Building the Kantorovich potential of four electrons on 7 sites of a triangular lattice

A finite lattice model has four electrons, at most one per site. Along two unit vectors at 60°, the sites are A (1,0), B (2,0), C (3,0), D (1,1), E (2,1), F (0,2), G (1,2):

  A B C
   D E
  F G

The softened Coulomb pair energy 300/√(r² + 4) is rounded to w = 134, 113, 106, 90 at squared distances r² = 1, 3, 4, 7. The mean occupations are ρ = A 0.95, B 0.65, C 0.3, D 0.7, E 0.3, F 0.75, G 0.35. A plan is a mixture of configurations (lists of occupied sites) with these means, and V is the least mean repulsion of any plan. No quantum state with these occupations has less.

The pair energies are
    B   C   D   E   F   G
A 134 106 134 113 113 106
B     134 134 134 106 113
C         113 134  90 106
D             134 134 134
E                 113 134
F                     134

Given any potential u on the sites, call a configuration's repulsion minus its sum of u its net energy. If c is the lowest of the 35 net energies, averaging gives V ≥ c + Σ u_i ρ_i. Start from u = 0. The lowest configuration is ACFG, so V ≥ c = 106 + 113 + 106 + 90 + 106 + 134 = 655.

If every lowest configuration has at most k electrons in a set S, but ρ(S) > k, raising u on S by δ gains δ(ρ(S) − k), until a fuller configuration ties. Each step scans many sets for an S with a large gain. It lists the configurations that are lowest, then one that ties with them soonest and its present net energy.
1. S = BD has ρ = 1.35 but gets none from ACFG. ABCF has 1 there, at 683, so δ = 28. Now u = (0, 28, 0, 28, 0, 0, 0), c = 655, V ≥ 692.8.
2. S = ABDE has ρ = 2.6 but gets at most 2 from ABCF, ACFG, BCDF, BCFG. ABEF has 3 there, at 713 − 28 = 685, so δ = 30. Now u = (30, 58, 0, 58, 30, 0, 0), c = 595, V ≥ 710.8.
3. S = ADG has ρ = 2 but gets 1 from ABCF, ABEF, BCDF. ABDG has 3 there, at 755 − 30 − 58 − 58 = 609, so δ = 14/2 = 7. Now u = (37, 58, 0, 65, 30, 0, 7), c = 588, V ≥ 717.8.
4. S = FG has ρ = 1.1 but gets 1 from ABCF, ABDG, ABEF, ACDF, BCDF. ABFG has 2 there, at 706 − 37 − 58 − 7 = 604, so δ = 16. Now u = (37, 58, 0, 65, 30, 16, 23), c = 572, V ≥ 719.4.
5. S = DEFG has ρ = 2.1 but gets at most 2 from ABCF, ABDG, ABEF, ABFG, ACDF, BCDF. BDEF has 3 there, at 755 − 58 − 65 − 30 − 16 = 586, so δ = 14. Now u = (37, 58, 0, 79, 44, 30, 37), c = 544, V ≥ 720.8.
6. S = ABDF has ρ = 3.05 but gets 3 from ABDG, ABEF, ABFG, ACDF, BCDF, BDEF. ABDF has 4 there, at 755 − 37 − 58 − 79 − 30 = 551, so δ = 7. Now u = (44, 65, 0, 86, 44, 37, 37), c = 523, V ≥ 721.15.
7. S = ADEFG has ρ = 3.05 but gets at most 3 from ABDF, ABDG, ABEF, ABFG, ACDF, BCDF, BDEF. ADEF has 4 there, at 741 − 44 − 86 − 44 − 37 = 530, so δ = 7. Now u = (51, 65, 0, 93, 51, 44, 44), c = 502, V ≥ 721.5.

The lowest configurations can now be mixed into ρ, and such a plan attains the bound:
probability | configuration | repulsion | sum of u
0.3 | ACDF | 106 + 134 + 113 + 113 + 90 + 134 = 690 | 188
0.25 | ABDG | 134 + 134 + 106 + 134 + 113 + 134 = 755 | 253
0.2 | ABEF | 134 + 113 + 113 + 134 + 106 + 113 = 713 | 211
0.1 | ABFG | 134 + 113 + 106 + 106 + 113 + 134 = 706 | 204
0.05 | ABDF | 134 + 134 + 113 + 134 + 106 + 134 = 755 | 253
0.05 | ADEF | 134 + 113 + 113 + 134 + 134 + 113 = 741 | 239
0.05 | BDEF | 134 + 134 + 106 + 134 + 134 + 113 = 755 | 253
Hence V = 0.3·690 + 0.25·755 + 0.2·713 + 0.1·706 + 0.05·755 + 0.05·741 + 0.05·755 = 721.5, which is 92.3 below the mean field, Σ_{i<j} w_ij ρ_i ρ_j = 813.8. Relative to that 92.3, the gap was 72% initially, 12% after step 2, 2.3% after step 4 and 0.38% after step 6.

Other starting points would have given:
trial potential | u, rounded | lowest | V ≥ | gap
the Hartree potential Σ_{j≠i} w_ij ρ_j | 368, 421, 412, 436, 460, 378, 440 | CDEG | 634.55 | 94%
the Fermi–Amaldi potential, 3/4 of Σ_{j≠i} w_ij ρ_j | 276, 315, 309, 327, 345, 283, 330 | ACEG | 658.8 | 68%
the potential of ρ less the one unit of charge nearest the site (its own first) | 362, 374, 318, 396, 366, 344, 353 | ABEF | 717.95 | 3.8%